Ground state of 3 logarithmic charges on the interval (0, 1) beside 2 fixed charges

3 classical unit charges move on the interval (0, 1), with the pair energy −ln|x − x′|. Each also has the energy U(x) = −(3/2) ln|x| − (3/2) ln|x − 1|, from a charge 3/2 fixed at 0 and a charge 3/2 fixed at 1. Find the lowest energy E₀, and how close small clusters come to it from below.

Bounds are rounded outwards (lower ones down, upper ones up). Gaps come from the printed bounds.

With the order fixed, every term is convex, so the energy lies above its tangent plane and a stationary point is that sector's minimum. Following Stieltjes, let y = Π(x − x_i). The force on x_i from the other mobile charges is y″/(2y′), and must equal U′ = −(3/2)/x − (3/2)/(x − 1). So (x² − x)y″ + (6x − 3)y′ vanishes at all 3 zeros of y, and is a multiple of y. The leading power fixes the factor as 24.

The operator acts as x ↦ 6x − 3, x² ↦ 14x² − 8x, x³ ↦ 24x³ − 15x². Matching powers from the top, each coefficient is the one before times −3/2, −4/9, −1/8, so y is proportional to the shifted Jacobi polynomial 12x³ − 18x² + 8x − 1, with zeros at 0.211, 0.5, 0.789.

The energy needs only symmetric functions. The discriminant Π(x_i − x_j)² is 2⁻⁴·3⁻³, while |y(0)| = 2⁻²·3⁻¹ and |y(1)| = 2⁻²·3⁻¹. So
E₀ = 8 ln 2 + 4.5 ln 3,
which lies between 10.488932 and 10.488933.

Cluster bounds, for comparison. Averaging over all subsets of m charges, E is 6/(m(m − 1)) times the mean energy of a subset in the weaker field tU, with t = (m − 1)/2. The same equation gives a subset's minimum. The last column is the gap per pair, relative to the unit coupling.
m | t | polynomial | best positions | minimum | factor | lower bound | gap
2 | 1/2 | 16x² − 16x + 3 | 0.25, 0.75 | 3.20411 | 3 | 9.612 | 29%